Weighted clusters for the spin-1 Heisenberg model with single-ion anisotropy on the pendant-spin hyperoctagon lattice, J = (0.2, −1), Δ = 1, D = 1

Spins 1 sit on the infinite hyperoctagon lattice with one extra site hanging from every site. Its 3D cell has eight sites (A1 to A4, B1 to B4), and A3(0,1,0) is A3 shifted by (0,1,0) cells. Each cell's ten bonds form two symmetry classes:
class 1, J₁ = 0.2: A1–A2, A1–A3(0,1,0), A1–A4(−1,0,−1), A2–A3, A2–A4(−1,0,0), A3–A4 (making a connected net)
class 2, J₂ = −1: A1–B1, A2–B3, A3–B2, A4–B4 (to the pendant sites, making dimers)
H = Σ J (SˣᵢSˣⱼ + SʸᵢSʸⱼ + Δ SᶻᵢSᶻⱼ) + D Σ (Sᶻᵢ)² counts each bond once, with Δ = 1, D = 1 and ħ = 1. Bound the ground-state energy per site, e.

Bounds are rounded outwards (lower ones down, upper ones up). Unless stated otherwise, gaps and percentages come from the printed numbers.

Let t₁, t₂ be the means of ⟨SˣSˣ + SʸSʸ⟩ over each class, z₁, z₂ those of ⟨SᶻSᶻ⟩ over each class and q(A), q(B) those of ⟨(Sᶻ)²⟩ over each letter's sites. Then e = 0.15 t₁ − 0.5 t₂ + 0.15 z₁ − 0.5 z₂ + 0.5 q(A) + 0.5 q(B). One bond splits by its total Sᶻ, with levels −0.4, 0.2, −0.2, −0.2, 0.2, 0.2 in class 1; −1, 2, 1, 1, −1, −1 in class 2. (Sᶻ)² is 0 or 1. Term by term, e ≥ −(3/4) × 0.4 − (1/2) × 1 = −0.8000.

Any state bounds e from above. These repeat a unit along the given cell vectors, perhaps with commuting or disjoint gates on top, so that interval arithmetic can evaluate them on the infinite lattice.
optimized unit | repeated by | e ≤
16 unentangled spins | (1,1,0) (1,0,1) (0,1,1) | −0.2502
two 8-site clusters | (1,1,0) (1,0,1) (0,1,1) | −0.3083
two 8-site clusters joined by four 3-site gates | (1,1,0) (1,0,1) (0,1,1) | −0.3131

For Anderson's cluster bound, spread one cell's total couplings, 1.2 for t₁, −4 for t₂, 1.2 for z₁, −4 for z₂, 4 for q(A) and 4 for q(B), over the matching terms in a cluster, to make an operator W. Averaged over its symmetry copies, ⟨W⟩ = 8e in the ground state, so e ≥ λ/8 for its lowest eigenvalue λ. The weights can be tuned, and other terms added with weights that cancel over equivalent places, since neither changes that average. These are five of 16 clusters tried with tuned weights, each the best trade-off of bound and simplicity in its size range, except II, picked as a weaker contrast:
I, A1 with three of its four neighbours: A1, B1, A3(0,1,0), A4(−1,0,−1)
II, a class-1 bond with two of its six neighbours: A1, A2, B1, B3
III, A1 with its four neighbours: A1, B1, A2, A3(0,1,0), A4(−1,0,−1)
IV, A1 with its four neighbours and two further sites: A1, A2, B1, A3(0,1,0), A4(−1,0,−1), B2(0,1,0), B4(−1,0,−1)
V, A1 with its four neighbours and four further sites: A1, A2, B1, A3(0,1,0), A4(−1,0,−1), B2(0,1,0), B4(−1,0,−1), A2(0,1,0), A2(0,0,−1)

The table has certified lower bounds on e, with the number of free weights in brackets. The gap is from a row's best bound to the best trial state's energy, relative to 0.9798, that state's depth below the infinite-temperature energy 2/3.
cluster | sites | bonds by class | equal weights | tuned weights | added pair terms | added three-site terms | gap | seconds
I | 4 | 2+1 | −0.3992 | −0.3617 (1) | none free | none free | 5.0% | 0.2
II | 4 | 1+2 | −0.3782 | none free | none free | none free | 6.6% | 0.1
III | 5 | 3+1 | −0.3967 | −0.3486 (1) | none free | none free | 3.6% | 0.4
IV | 7 | 3+3 | −0.3638 | −0.3379 (7) | −0.3346 (21) | −0.3343 (81) | 2.2% | 8
V | 9 | 5+3 | −0.3745 | −0.3343 (10) | −0.3306 (34) | not run | 1.8% | 18
On V, tuned weights close 65% of the gap from −0.3745 and added pair terms 6.0%.

Number the sites of V from 1 to 9. Each row's terms share its weight evenly.
for | terms | equal weight | mean in a ground state of that W | tuned weight
t₁ | 1–2 | 0.24 | −0.685 | 0.18
t₁ | 1–4, 1–5 | 0.48 | −0.656 | 0.9
t₁ | 4–8, 5–9 | 0.48 | −0.694 | 0.12
t₂ | 1–3 | −4/3 | 1.021 | −1.29
t₂ | 4–6, 5–7 | −8/3 | 1.032 | −2.71
z₁ | 1–2 | 0.24 | −0.048 | 0.47
z₁ | 1–4, 1–5 | 0.48 | −0.040 | 0.45
z₁ | 4–8, 5–9 | 0.48 | −0.052 | 0.28
z₂ | 1–3 | −4/3 | −0.132 | −0.15
z₂ | 4–6, 5–7 | −8/3 | −0.142 | −3.85
q(A) | 1 | 2/3 | 0.284 | 2.21
q(A) | 2 | 2/3 | 0.080 | 0.06
q(A) | 4, 5 | 4/3 | 0.253 | 1.71
q(A) | 8, 9 | 4/3 | 0.079 | 0.02
q(B) | 3 | 4/3 | 0.191 | 1.55
q(B) | 6, 7 | 8/3 | 0.184 | 2.45
Equal weights let q(A) be 0.079 on site 8 but 0.284 on the equivalent site 1. Tuning gives these two terms the weights 0.010 and 2.2, and both means become 0.238 in a mixture of the tuned W's lowest states. For total Sᶻ = 0, 1, 2, 3, 4, W's lowest levels are −2.6739, −2.6624, −2.6311, −2.5368, −2.1195, and no other sector goes below the least of them. With these rounded weights, interval Cholesky factorization proves W ≥ −2.6740, so e ≥ −0.3343.

That optimum still tells apart operators that the lattice makes equivalent. Added terms equalize the sets (a), (b) and (c) in turn, each the best of up to four tried, using seven of the 24 further free weights.
set | added terms | mean just before its turn | weight
(a) | SˣSˣ + SʸSʸ on 1–8, 1–9 | 0.523 | −0.21
(a) | SˣSˣ + SʸSʸ on 2–4, 2–5 | 0.686 | 0.17
(a) | SˣSˣ + SʸSʸ on 4–5 | 0.580 | 0.04
(b) | SˣSˣ + SʸSʸ on 1–6, 1–7 | −0.534 | 0.4
(b) | SˣSˣ + SʸSʸ on 2–3 | −0.592 | −0.16
(b) | SˣSˣ + SʸSʸ on 3–4, 3–5 | −0.585 | −0.24
(b) | SˣSˣ + SʸSʸ on 6–8, 7–9 | −0.607 | 0
(c) | Sᶻ₁Sᶻ₈, Sᶻ₁Sᶻ₉ | −0.006 | 0.02
(c) | Sᶻ₂Sᶻ₄, Sᶻ₂Sᶻ₅ | −0.003 | 0.13
(c) | Sᶻ₄Sᶻ₅ | −0.011 | −0.15
The 16 earlier weights are now 0.5, 0.77, −0.07, −2.4, −1.6, 0.02, 0.89, 0.29, −1.53, −2.47, 3.61, 0.02, 0.32, 0.05, 1.89, 2.11. With this rounding, W ≥ −2.6471, so e ≥ −0.3309, a gain of 0.0034. With unrounded weights, the three steps bring 57%, 41% and 2% of the gain. The table's −0.3306 comes from a separate certificate, with all 34 free weights tuned to seven decimals.

The best lower bound is the table's entry for V with added pair terms, whose certificate isn't printed. So −0.3306 ≤ e ≤ −0.3131, which is 0.0629 to 0.0804 below the unentangled state's −0.2502. Diagonalizing 8 sites with periods (1,0,0) (0,1,0) (0,0,1) gives an uncertified −0.3033, which the upper bound rules out for the infinite lattice.
uncertified mean | optimum of cluster V | best trial state | difference × coefficient in e
t₁ | −0.6889 | −0.5921 | 0.0145
t₂ | 0.9706 | 0.9698 | 0.0004
z₁ | −0.0314 | −0.0207 | 0.0016
z₂ | −0.1129 | −0.1117 | −0.0006
q(A) | 0.2373 | 0.2376 | 0.0002
q(B) | 0.1754 | 0.1781 | 0.0014
The last column adds up to 0.0175, which is cluster V's gap.

Retuning cluster IV, without added terms, at other values of D gives these bounds, beside some of its uncertified means:
D | e ≥ | q(A) | q(B)
0.25 | −0.5681 | 0.44 | 0.38
0.5 | −0.4745 | 0.38 | 0.30
0.75 | −0.3980 | 0.31 | 0.23
1.25 | −0.2921 | 0.18 | 0.13
1.5 | −0.2570 | 0.14 | 0.11
2 | −0.2076 | 0.09 | 0.07
Used as a trial state at another D, the original ground state has energy e + (0.5 q(A) + 0.5 q(B))(D − 1), which can't be below that row's bound. Since e ≤ −0.3131, D = 1.5 gives 0.5 q(A) + 0.5 q(B) ≥ (−0.2570 + 0.3131)/0.5 ≥ 0.112 and D = 0.5 gives 0.5 q(A) + 0.5 q(B) ≤ (−0.4745 + 0.3131)/(−0.5) ≤ 0.323.